A one-dimensional complex A₂BC with contact forces

The real line holds two bosons A of mass 1 and charge −1, one particle B of mass 1 and charge 1 and one particle C of mass 3 and charge 3. H = Σpᵢ²/2mᵢ + Σgᵢⱼδ(xᵢ − xⱼ) over six pairs (ħ = 1), with the charges' products g(AA) = 1, g(AB) = −1, g(AC) = −3 and g(BC) = 3. Is A₂BC stable, and where is the bottom E of its spectrum?

Decimal bounds are rounded outwards (lower ones down, upper ones up). Percentages come from the printed bounds.

A pair of reduced mass μ has the cusp exp(−κ|x|), with κ = −μg: κ(AA) = −1 × 1/2 = −1/2, κ(AB) = 1 × 1/2 = 1/2, κ(AC) = 3 × 3/4 = 9/4 and κ(BC) = −3 × 3/4 = −9/4. So AB is bound at −½ × 1/2 × 1 = −1/4 and AC is bound at −½ × 9/4 × 3 = −27/8.

Hall–Post: the internal kinetic energy is the sum of the pairs' relative ones with weights (mᵢ + mⱼ)/6, and each weight divides that pair's energy. Dropping the AA and BC repulsion leaves E ≥ −2 × (1/4)/(1/3) − 2 × (27/8)/(2/3) = −93/8 = −11.6250.

Barta: E is at least the least Hψ/ψ of any positive ψ. The product ψ of the six cusps cancels every δ, and decays in each gap at the rate a = Σκ of the pairs spanning it. With vᵢ = −∂ᵢ ln ψ/mᵢ, the six orderings up to reflection have
ordering | a | v | Hψ/ψ = −Σ½mv²
AABC | 9/4, 11/2, 9/4 | −9/4, −13/4, 13/4, 3/4 | −81/32 − 169/32 − 169/32 − 27/32 = −223/16
AACB | 9/4, 11/2, −5/4 | −9/4, −13/4, 9/4, −5/4 | −81/32 − 169/32 − 243/32 − 25/32 = −259/16
ABAC | 9/4, 0, 9/4 | −9/4, 9/4, −9/4, 3/4 | −81/32 − 81/32 − 81/32 − 27/32 = −135/16
ABCA | 9/4, 0, 9/4 | −9/4, 9/4, −3/4, 9/4 | −81/32 − 81/32 − 27/32 − 81/32 = −135/16
ACAB | 9/4, 0, −5/4 | −9/4, 3/4, 5/4, −5/4 | −81/32 − 27/32 − 25/32 − 25/32 = −79/16
BAAC | −5/4, 0, 9/4 | 5/4, −5/4, −9/4, 3/4 | −25/32 − 25/32 − 81/32 − 27/32 = −79/16
The least value, in AACB, proves E ≥ −259/16 = −16.1875. The rate between B and A₂C is −5/4, so ψ is not normalizable and is no trial state.

The v need not be a gradient. Squaring ∂ᵢ + mᵢvᵢ proves E ≥ −max Σ½mv² whenever the separation speeds of two neighbours, before and after their exchange, add up to at least −2g: −2 for AA, 2 for AB, 6 for AC and −6 for BC. The optimum rounds to this, with v reversed and negated in mirror images.
ordering | v | Σ½mv²
AABC | −0.9, −1.9, 2.79, 0 | 6.10205
AACB | −1.37, −2.37, 1.25, 0 | 6.09065
ABAC | −1.9, 0.6, −2.09, 1.14 | 6.11845
ABCA | −1.79, 1.8, −0.69, 2.08 | 6.0994
ACAB | −2.57, −0.12, 2.26, 0.67 | 6.1023
BAAC | −0.69, −1.19, −2.19, 1.36 | 6.11855
In ACAB, for instance, AC has 2.45 + 3.55 = 6 with CAAB, CA has 2.38 + 3.62 = 6 with AACB and AB has −1.59 + 3.59 = 2 with ACBA. Hence E ≥ −6.11855.

For an upper bound, let the rate in a gap depend freely on the two groups that it separates: a = 2 for A–ABC, 0.01 for B–A₂C, 4.2 for C–A₂B, 4.2 for A₂–BC and 2 for AB–AC.
ordering | probability, rounded to sum to 1 | v | Σ½mv² | contacts Σga
AABC | 0.0006 | −2, −2.2, 0, 1.4 | 7.360 | 2 − 4.2 + 12.6 = 10.4
AACB | 0.2428 | −2, −2.2, 419/300, 0.01 | 7.346 | 2 − 12.6 + 0.03 = −10.57
ABAC | 0.0012 | −2, 0, −2.2, 1.4 | 7.360 | −2 − 2 − 12.6 = −16.6
ABCA | 0.0026 | −2, 0, 0, 2 | 4.000 | −2 + 6 − 6 = −2
ACAB | 0.5100 | −2, 0, 1.99, 0.01 | 3.980 | −6 − 6 − 0.01 = −12.01
BAAC | 0.2428 | −0.01, −1.99, −2.2, 1.4 | 7.340 | −0.01 + 2 − 12.6 = −10.61
The unrounded entries give E ≤ −5.6678, and sums of 3, 8 and 24 such functions, with identical particles told apart and then symmetrized, give −5.7031, −5.7371 and −5.7494 (1.5 s).

Against E ≤ −5.7494, relative gaps are 102% for Hall–Post, 182% for Barta and 6.2% for the unrounded v, whose bound is −6.1035 (20 ms). Dropping the AA repulsion lowers that to −7.038. Dropping the BC repulsion lowers that to −6.930.

The same bound on the fragments gives thresholds of at least −5.9050 for B + A₂C, −29/8 for AB + AC, at least −3.4308 for A + ABC, at least −0.4445 for C + A₂B and 0 for A₂ + BC. The upper bound is not below the value for B + A₂C, so stability is left open.